Quantum bond vibrations in a C₁₅H₁₃⁻ skeleton with two six-membered rings

In a Su–Schrieffer–Heeger model without Coulomb terms, 16 π electrons in all, each of spin ½, move on 15 carbon atoms, bonded along 1–2–3–4–5–6–7–8–9–10–11–12–13–14–5, 7–12, 13–15. The one-electron matrix h has −t on each of the 16 bonds, and each t is the coordinate of its own untruncated oscillator, with the potential (t − 1)²/κ and the quantum ω. In units of an unstrained bond's hopping, κ = 0.8 and ω = 0.2. Enclose the ground energy E, counted from the free oscillators' zero-point energy.

Bounds are rounded outwards (lower ones down, upper ones up), and both terms of a bond's energy are rounded so as to lower it. The tables' gaps come from the printed numbers.

At t = 1, det(x + h) = x(x² − 2)(x¹² − 14x¹⁰ + 71x⁸ − 163x⁶ + 172x⁴ − 76x² + 10). The occupied Hückel levels are −2.391, −1.884, −1.608, −1.414, −1.108, −0.838, −0.470, 0, which before rounding give −19.425. A Lewis structure that doubles 1–2, 3–4, 5–14, 7–12, 8–9, 10–11, 13–15, at t = 1.8, gives E ≤ −7·2.8 = −19.6.

At any geometry the electrons' energy is at least −tr|X| + μ, with X = h − μ, and tr|X| ≤ tr(A + XA⁻¹X)/2 for every matrix A > 0. That is quadratic in the t's, so H lies above a set of softened harmonic oscillators. For μ = 0 and a diagonal A, each atom adds −A/2. A bond gains −ct², with c the mean of 1/A on its two atoms, and its ground energy is −c/(1 − κc) + (ω/2)(√(1 − κc) − 1).
A = 2.3, as in McClelland's bound, gives E ≥ −15·1.15 − 16(0.6667 + 0.0193) = −28.226. Better, take A = 1.7 on the two atoms with one bond, 2.2 on the nine atoms with two bonds and 2.6 on the four atoms with three bonds:
one bond of type 1–2: c = 195/374, 1 − κc = 109/187, energy −0.8945 − 0.0237
one bond of type 1–3: c = 215/442, 1 − κc = 135/221, energy −0.7963 − 0.0219
five bonds of type 2–2: c = 5/11, 1 − κc = 7/11, energy −0.7143 − 0.0203
seven bonds of type 2–3: c = 60/143, 1 − κc = 95/143, energy −0.6316 − 0.0185
two bonds of type 3–3: c = 5/13, 1 − κc = 9/13, energy −0.5556 − 0.0168
So E ≥ −(2·1.7 + 9·2.2 + 4·2.6)/2 − 1·0.9182 − 1·0.8182 − 5·0.7346 − 7·0.6501 − 2·0.5724 = −27.9049.

From above, relaxing the bonds to t = 1 + κp, with p the bond order, moves the levels to −3.46, −2.80, −2.42, −2.11, −1.64, −1.33, −0.93, 0, at an elastic cost of 5.015. From the unrounded levels, that determinant gives E ≤ −24.385, and mixing in states with one phonon and one electron–hole pair gives E ≤ −24.492 (20 ms). The unrounded levels' HOMO–LUMO gap goes from 0.470 to 0.927. The tables give upper minus lower bound relative to the upper bound's gain over Hückel, here 5.067. The choice A = |X|, with μ at the Fermi level, makes the inequality exact at one geometry. At the relaxed one its diagonal is 1.62, 2.10, 1.97, 1.94, 2.34, 1.80, 2.34, 1.95, 2.05, 2.00, 2.00, 2.23, 2.39, 1.79, 1.35. The first two rows are worked above, and each later bound is a separate certificate with a full matrix A.
A | E ≥ | gap
a number | −28.226 | 74%
by number of bonds | −27.9049 | 67%
|X| with every t ≈ 1.48 | no bound: the oscillators are unstable | undefined
|X| at the relaxed geometry | −24.956 | 9.2%
optimized (20 ms) | −24.916 | 8.4%

At the relaxed geometry the comparison potential touches the true one and is convex, so for classical nuclei that geometry is the global minimum (to 10⁻⁶ in energy). The optimized A leaves frequencies of 0.44, 0.55, 0.56, 0.60, 0.62, 0.63, 0.67, 0.69, 0.72, 0.73, 0.77, 0.78, 0.79, 0.81, 0.81, 0.83 times ω. Against the determinant it loses 0.531, 5.4% of that in the potential's minimum and 94.6% in zero-point energy, while the phonon admixture gains 0.107. Uncertified:
bonds | Hückel p | relaxed t | mean t in the lower bound
1–2 | 0.88 | 1.74 | 1.71
2–3 | 0.48 | 1.30 | 1.32
3–4 | 0.80 | 1.70 | 1.66
4–5 | 0.43 | 1.28 | 1.31
5–6 | 0.60 | 1.49 | 1.47
5–14 | 0.60 | 1.51 | 1.49
6–7 | 0.55 | 1.44 | 1.44
7–8 | 0.56 | 1.43 | 1.43
7–12 | 0.53 | 1.44 | 1.42
8–9 | 0.71 | 1.58 | 1.57
9–10 | 0.62 | 1.48 | 1.48
10–11 | 0.69 | 1.56 | 1.54
11–12 | 0.61 | 1.49 | 1.48
12–13 | 0.43 | 1.31 | 1.31
13–14 | 0.55 | 1.41 | 1.40
13–15 | 0.68 | 1.59 | 1.58

one change | range of relaxed t | E ≥, relaxed A | E ≥, optimized A | E ≤ | gap
ω = 0.03 | as above | −24.471 | −24.470 | −24.402 | 1.4%
ω = 0.3 | as above | −25.242 | −25.162 | −24.539 | 12%
ω = 0.5 | as above | −25.813 | −25.629 | −24.622 | 19%
ω = 1 | as above | −27.240 | −26.703 | −24.788 | 36%
κ = 0.1 | 1.04 to 1.09 | −20.128 | −20.126 | −20.058 | 11%
κ = 0.2 | 1.08 to 1.18 | −20.825 | −20.821 | −20.690 | 10%
κ = 0.3 | 1.12 to 1.27 | −21.518 | −21.510 | −21.322 | 9.9%
κ = 1.2 | 1.38 to 2.13 | unstable | −27.624 | −27.042 | 7.6%
κ = 1.5 | 1.44 to 2.43 | unstable | −29.656 | −28.963 | 7.3%